The anatomy of a DQG certificate for CH₃SiH₂⁻, (10e, 10o)

The model geometry is Cs, with these bond lengths in Å: Si–C 1.99; C–H1 1.10; C–H2, C–H3 1.10; Si–H4, Si–H5 1.56. Angles: H1–C–Si 115°, H2–C–Si 110°, H4–Si–C 96°. Dihedrals: H1–C–Si–H4 47°, H2–C–Si–H4 168°, H3–C–Si–H4 −74°. H is the Coulomb Hamiltonian of 10 electrons in the 10 natural orbitals of a ¹A′ CASSCF/cc-pVDZ solution, with 8 inner orbitals (7 a′, 1 a″) kept full. This finite model is defined by its integrals in double precision, and its lower bounds say nothing about the continuum.

Orbitals (Cs labels; main atomic weights):
1 (a′): σ(Si–C, Si–H); Si 3p 40%, H4/H5 1s 38%
2 (a′): σ(C–H2, C–H3); H2/H3 1s 41%, C 2s 28%, C 2p 24%
3 (a″): σ(C–H, Si–H); C 2p 33%, H2/H3 1s 25%, H4/H5 1s 23%
4 (a″): σ(C–H, Si–H); H4/H5 1s 39%, H2/H3 1s 22%, C 2p 20%
5 (a′): σ(Si–C); C 2p 47%, Si 3p 27%
6 (a′): σ*(Si–C, Si–H); Si 3p 25%, Si 3s 24%, H4/H5 1s 20%
7 (a″): σ*(C–H2, C–H3); H2/H3 1s 42%, C 2p 31%
8 (a′): σ*(C–H2, C–H3); H2/H3 1s 43%, C 2p 29%, non-valence 11%
9 (a″): σ*(Si–H); Si 3p 46%, H4/H5 1s 27%, non-valence 10%
10 (a′): σ*(Si–C, Si–H); Si 3p 48%, H4/H5 1s 20%, non-valence 11%

The determinant Φ with occupations |2222200000⟩ lies at −329.6603 hartree. E is H's lowest singlet eigenvalue, in millihartree (mEh) from there, and −E will be called the correlation energy. Which spin and symmetry blocks of the D, Q and G conditions carry the lower bound, and which squares hold its slack?

Energy bounds are rounded outwards (lower ones down, upper ones up). The gaps and percentages that follow come from the printed numbers, except the channels' shares in Φ and Ψ, which are rounded to add up to 100%.

⟨H⟩ is linear in the one- and two-electron density matrices (the moments), so its minimum under conditions that every state obeys is a lower bound, here certified in interval arithmetic. The minimizing moments are called the optimum. With annihilators a, occupations n = a†a and their total N, ⟨B†B⟩ ≥ 0 for any linear combination B of monomials aa (D), a†a† (Q) or a†a (G). The moments are spin-invariant, and obey the sum rules ⟨X(N − 10)⟩ = ⟨XS_z⟩ = 0 for X = 1 or a†a. So the 10 electrons form 15 singlet and 30 triplet pairs, as do the 10 holes. The singlet operators are P(p,q) = (a_p↑a_q↓ + a_q↑a_p↓)/√2, P(p,p) = a_p↑a_p↓ and C(p,q) = (a†_p↑a_q↑ + a†_p↓a_q↓)/√2, and the triplets are represented by R(p,q) = a_p↑a_q↑ and M(p,q) = a†_p↑a_q↓. Each condition thus splits into a singlet and a triplet channel, which are matrices with a row for each operator.

Full CI (9,772 ¹A′ functions) gives a state Ψ with the leading weights |2222200000⟩ 0.948, |2211201010⟩ 0.0027, |1222110001⟩ 0.0020, |2112201100⟩ 0.0018, |2222020000⟩ 0.0016, |2022200200⟩ 0.0016 and occupations 1.983, 1.981, 1.978, 1.976, 1.975, 0.024, 0.022, 0.021, 0.020, 0.020. Ψ proves E ≤ −85.97 and is numerically exact, so a lower bound's gap to that is its own slack. DQG gives E ≥ −93.56 in 2.3 s, a gap of 7.59 mEh, or 8.8% of the correlation energy.

The multipliers found write H − L = Σ w B†B, with L the bound and w ≥ 0 in mEh, up to the sum rules and the spin average. So in Φ the squares add up to −L = 93.56 mEh. These are the largest, with the leading terms of each normalized B (all such details are uncertified).
block | terms of B that annihilate Φ | its other terms | w | ⟨B†B⟩ in Φ | product
G singlet A′ | 0.28 C(5,6) + 0.25 C(3,4) + 0.24 C(6,10) + … | −0.23 C(2,2) + 0.19 C(1,1) + 0.08 C(4,4) + 0.05 C(6,5) − 0.05 C(8,2) + … | 1651 | 0.013 | 21.5
G singlet A′ | 0.42 C(2,8) + 0.39 C(3,7) − 0.33 C(4,7) + … | −0.19 C(2,2) + 0.16 C(1,1) + 0.09 C(5,5) + 0.06 C(8,2) + 0.05 C(7,3) + … | 924 | 0.016 | 14.8
G triplet A′ | 0.45 M(4,9) − 0.40 M(1,10) − 0.40 M(1,6) + … | −0.05 M(9,4) + 0.05 M(6,1) − 0.04 M(9,3) + 0.04 M(10,5) + 0.04 M(10,1) + … | 767 | 0.013 | 9.97
G triplet A′ | 0.51 M(2,8) + 0.41 M(3,7) − 0.34 M(4,7) + … | −0.06 M(8,2) + 0.05 M(7,4) − 0.05 M(7,3) + 0.05 M(8,5) − 0.04 M(10,2) + … | 520 | 0.015 | 7.80
That is 58% of the sum.

In Ψ they add up to the gap, and the bound would be exact if every B annihilated Ψ. These are the largest there.
block | terms of B that annihilate Φ | its other terms | w | ⟨B†B⟩ in Ψ | product
G singlet A′ | 0.28 C(5,6) + 0.25 C(3,4) + 0.24 C(6,10) + … | −0.23 C(2,2) + 0.19 C(1,1) + 0.08 C(4,4) + 0.05 C(6,5) − 0.05 C(8,2) + … | 1651 | 0.00024 | 0.396
G singlet A″ | 0.50 C(5,7) − 0.34 C(3,6) + 0.28 C(4,6) + … | −0.02 C(9,2) + 0.02 C(7,5) − 0.01 C(7,1) + … | 225 | 0.0016 | 0.360
G singlet A″ | 0.37 C(2,3) − 0.33 C(2,4) + 0.30 C(8,7) + … | 0.02 C(8,4) − 0.02 C(7,2) − 0.02 C(10,3) − 0.01 C(8,3) + 0.01 C(7,5) + … | 887 | 0.00039 | 0.346
G singlet A′ | 0.44 C(2,8) + 0.44 C(5,6) − 0.37 C(5,10) + … | −0.18 C(5,5) + 0.16 C(2,2) − 0.08 C(1,1) + 0.05 C(3,3) + 0.05 C(4,4) + … | 594 | 0.00052 | 0.309
That is 19% of the sum.

Each channel's share of those two sums, over all its squares before rounding, and the bound without it:
channel | rows | in Φ | in Ψ | E ≥ without it | factor on the gap
D singlet | 55 | 9% | 8% | −96.01 | ×1.32
D triplet | 45 | < 1% | 4% | −93.67 | ×1.01
Q singlet | 55 | 11% | 10% | −96.36 | ×1.37
Q triplet | 45 | < 1% | 2% | −93.59 | ×1.00
G singlet | 100 | 51% | 54% | −819 | ×96.6
G triplet | 100 | 29% | 22% | −107.5 | ×2.84

Without the G singlet, the optimum violates G, for example on orbitals 3, 4 [σ(C–H, Si–H)]. Take B₁ = a†₄↓a₃↓ and B₂ = a†₃↑a₄↑.
rounded mean of | Ψ | optimum
B₁†B₁ = n₃↓(1−n₄↓) = n₃↓ − n₃↓n₄↓ | 0.012 | 0.127
B₂†B₂ = (1−n₃↑)n₄↑ = n₄↑ − n₃↑n₄↑ | 0.011 | 0.080
B₁†B₂ = a†₃↓a₄↓a†₃↑a₄↑ = a†₃↑a†₃↓a₄↓a₄↑ | 0.003 | −0.263
In the last column the cross term's size exceeds the Cauchy–Schwarz limit √(0.127×0.080) = 0.101. For B = B₁ + B₂, ⟨B†B⟩ = 0.127 + 0.080 − 2×0.263 = −0.319, against 0.029 in Ψ.

Without the G triplet, the optimum violates G, for example on orbitals 3, 4 [σ(C–H, Si–H)]. Take B₁ = a†₄↑a₃↓ and B₂ = a†₃↑a₄↓.
rounded mean of | Ψ | optimum
B₁†B₁ = n₃↓(1−n₄↑) = n₃↓ − n₃↓n₄↑ | 0.009 | 0.002
B₂†B₂ = (1−n₃↑)n₄↓ = n₄↓ − n₃↑n₄↓ | 0.008 | 0.001
B₁†B₂ = a†₃↓a₄↑a†₃↑a₄↓ = −a†₃↑a†₃↓a₄↓a₄↑ | −0.003 | −0.007
In the last column the cross term's size exceeds the Cauchy–Schwarz limit √(0.002×0.001) = 0.001. For B = B₁ + B₂, ⟨B†B⟩ = 0.002 + 0.001 − 2×0.007 = −0.011, against 0.011 in Ψ.

Without the Q singlet, the optimum violates Q, for example on orbitals 1 [σ(Si–C, Si–H)], 5 [σ(Si–C)] and 6 [σ*(Si–C, Si–H)]. Take B₁ = a†₆↑a†₆↓, B₂ = a†₅↑a†₅↓ and B₃ = a†₁↑a†₁↓.
rounded mean of | Ψ | optimum
B₁†B₁ = (1−n₆↑)(1−n₆↓) = 1 − n₆↑ − n₆↓ + n₆↑n₆↓ | 0.9806 | 0.9832
B₂†B₂ = (1−n₅↑)(1−n₅↓) = 1 − n₅↑ − n₅↓ + n₅↑n₅↓ | 0.0055 | 0.0047
B₃†B₃ = (1−n₁↑)(1−n₁↓) = 1 − n₁↑ − n₁↓ + n₁↑n₁↓ | 0.0029 | 0.0031
B₁†B₂ = a₆↓a₆↑a†₅↑a†₅↓ = a†₅↑a†₅↓a₆↓a₆↑ | −0.0409 | −0.0440
B₁†B₃ = a₆↓a₆↑a†₁↑a†₁↓ = a†₁↑a†₁↓a₆↓a₆↑ | −0.0356 | −0.0571
B₂†B₃ = a₅↓a₅↑a†₁↑a†₁↓ = a†₁↑a†₁↓a₅↓a₅↑ | 0.0024 | −0.0014
For B = B₁ + 6B₂ + 8B₃, the last column gives ⟨B†B⟩ = 0.9832 + 36×0.0047 + 64×0.0031 − 12×0.0440 − 16×0.0571 − 96×0.0014 = −0.2252, against 0.5342 in Ψ.

Without the D singlet, the optimum violates D, for example on orbitals 1 [σ(Si–C, Si–H)] and 6 [σ*(Si–C, Si–H)]. Take B₁ = a₁↓a₁↑ and B₂ = a₆↓a₆↑.
rounded mean of | Ψ | optimum
B₁†B₁ = n₁↑n₁↓ | 0.9859 | 0.9869
B₂†B₂ = n₆↑n₆↓ | 0.0047 | 0.0031
B₁†B₂ = a†₁↑a†₁↓a₆↓a₆↑ | −0.0356 | −0.0679
In the last column the cross term's size exceeds the Cauchy–Schwarz limit √(0.9869×0.0031) = 0.0553. For B = B₁ + 11B₂, ⟨B†B⟩ = 0.9869 + 121×0.0031 − 22×0.0679 = −0.1318, against 0.7714 in Ψ.

Dropping a single symmetry block of G gives these lower bounds, and factors on the gap.
symmetry | rows | singlet | triplet
A′ | 52 | −813 (×95.8) | −107.2 (×2.80)
A″ | 48 | −108.4 (×2.96) | −95.36 (×1.24)